Bazley's projection for a perturbed oscillator in three dimensions

(a) A particle in three dimensions has H = −∇² + V with V = V₀ + P, V₀ = r² and P = r⁴/(2(r² + 1)) (ħ²/2m = 1). E₀ is its lowest energy with angular momentum ℓ = 3. Bound E₀ from below using only matrix elements of 1/P.
(b) As in (a), with P = r⁴/(2(r² + 4)).

Bounds are rounded outwards (lower ones down, upper ones up). Gaps and percentages come from the rounded numbers as printed.

(a) Writing ψ = r³Yf(r), with Y a spherical harmonic, makes f a radial function in 9 dimensions, with ∇²f = f″ + 8f′/r and weight r⁸.

With V₀ alone the levels are eₙ = 4n + 9, so E₀ ≥ 9. As P > 0, Cauchy–Schwarz gives P ≥ Σ|φᵢ⟩(M⁻¹)ᵢⱼ⟨φⱼ| over the first few eigenfunctions, with Mᵢⱼ = (φᵢ, φⱼ/P). This leaves all other levels unmoved. Here 1/P = 2/r² + 2/r⁴. In units of ‖φ₀‖², integrals are averages over e^(−r²), with ⟨rⁿ⁺²⟩/⟨rⁿ⟩ = (n + 9)/2.

Start with φ₀ = e^(−r²/2):
  M₀₀ = ⟨2/r⁴ + 2/r²⟩ = 8/35 + 4/7 = 4/5
The lowest level moves to 9 + 5/4 = 41/4, which is under e₁ = 13 and so bounds E₀.

Add φ₁ = (1 − 2r²/9)e^(−r²/2), of energy 13 and squared norm 2/9:
  M₀₁ = ⟨2/r⁴ + 14/(9r²) − 4/9⟩ = 8/35 + 4/9 − 4/9 = 8/35
  M₁₁ = ⟨2/r⁴ + 10/(9r²) − 64/81 + 8r²/81⟩ = 8/35 + 20/63 − 64/81 + 4/9 = 568/2835
On this span the operator is diag(e) + M⁻¹diag(‖φ‖²) = [[2909/268, −63/134], [−567/268, 3925/268]]. Its characteristic equation 1072E² − 27336E + 169349 = 0 has no root below 10.608, which is under e₂ = 17 and so bounds E₀.

Upper bound. Take f = (1 + r²)φ with φ = e^(−5r²/6), where the prefactor cancels the denominator of P. Averaging over the normalized φ², ⟨rⁿ⁺²⟩/⟨rⁿ⟩ = 3(n + 9)/10, so ⟨r²⟩ = 27/10, ⟨r⁴⟩ = 891/100 and ⟨r⁶⟩ = 34749/1000. Then
  norm = ⟨r⁴ + 2r² + 1⟩ = 891/100 + 27/5 + 1 = 1531/100
  kinetic = ⟨25r⁶/9 − 10r⁴/9 + r²/9⟩ = 3861/40 − 99/10 + 3/10 = 3477/40
  potential = ⟨3r⁶/2 + 5r⁴/2 + r²⟩ = 104247/2000 + 891/40 + 27/10 = 154197/2000
and E₀ ≤ (3477/40 + 154197/2000)/(1531/100) < 10.714.

So 10.608 ≤ E₀ ≤ 10.714, a gap of 6.5% of the shift that P causes (1.64). Numerically (uncertified) E₀ ≈ 10.6447. On the same scale the lower bounds 9.000, 10.250 and 10.608 miss it by 100%, 24% and 2.2%, and the upper by 4.2%.

(b) With V₀ alone the levels are eₙ = 4n + 9, so E₀ ≥ 9. Here 1/P = 2/r² + 8/r⁴.

Start with φ₀ = e^(−r²/2):
  M₀₀ = ⟨8/r⁴ + 2/r²⟩ = 32/35 + 4/7 = 52/35
The lowest level moves to 9 + 35/52 = 503/52, which is under e₁ = 13 and so bounds E₀.

Add φ₁ = (1 − 2r²/9)e^(−r²/2), of energy 13 and squared norm 2/9:
  M₀₁ = ⟨8/r⁴ + 2/(9r²) − 4/9⟩ = 32/35 + 4/63 − 4/9 = 8/15
  M₁₁ = ⟨8/r⁴ − 14/(9r²) − 40/81 + 8r²/81⟩ = 32/35 − 4/9 − 40/81 + 4/9 = 1192/2835
On this span the operator is diag(e) + M⁻¹diag(‖φ‖²) = [[8639/844, −147/422], [−1323/844, 11791/844]]. Its characteristic equation 3376E² − 81720E + 480917 = 0 has no root below 10.0948, which is under e₂ = 17 and so bounds E₀.

Upper bound. Take f = (4 + r²)φ with φ = e^(−7r²/10), where the prefactor cancels the denominator of P. Averaging over the normalized φ², ⟨rⁿ⁺²⟩/⟨rⁿ⟩ = 5(n + 9)/14, so ⟨r²⟩ = 45/14, ⟨r⁴⟩ = 2475/196 and ⟨r⁶⟩ = 160875/2744. Then
  norm = ⟨r⁴ + 8r² + 16⟩ = 2475/196 + 180/7 + 16 = 10651/196
  kinetic = ⟨49r⁶/25 + 252r⁴/25 + 324r²/25⟩ = 6435/56 + 891/7 + 1458/35 = 79479/280
  potential = ⟨3r⁶/2 + 10r⁴ + 16r²⟩ = 482625/5488 + 12375/98 + 360/7 = 1457865/5488
and E₀ ≤ (79479/280 + 1457865/5488)/(10651/196) < 10.1120.

So 10.0948 ≤ E₀ ≤ 10.1120, a gap of 1.6% of the shift that P causes (1.10). Numerically (uncertified) E₀ ≈ 10.10461. On the same scale the lower bounds 9.0000, 9.6730 and 10.0948 miss it by 100%, 39% and 0.89%, and the upper by 0.67%.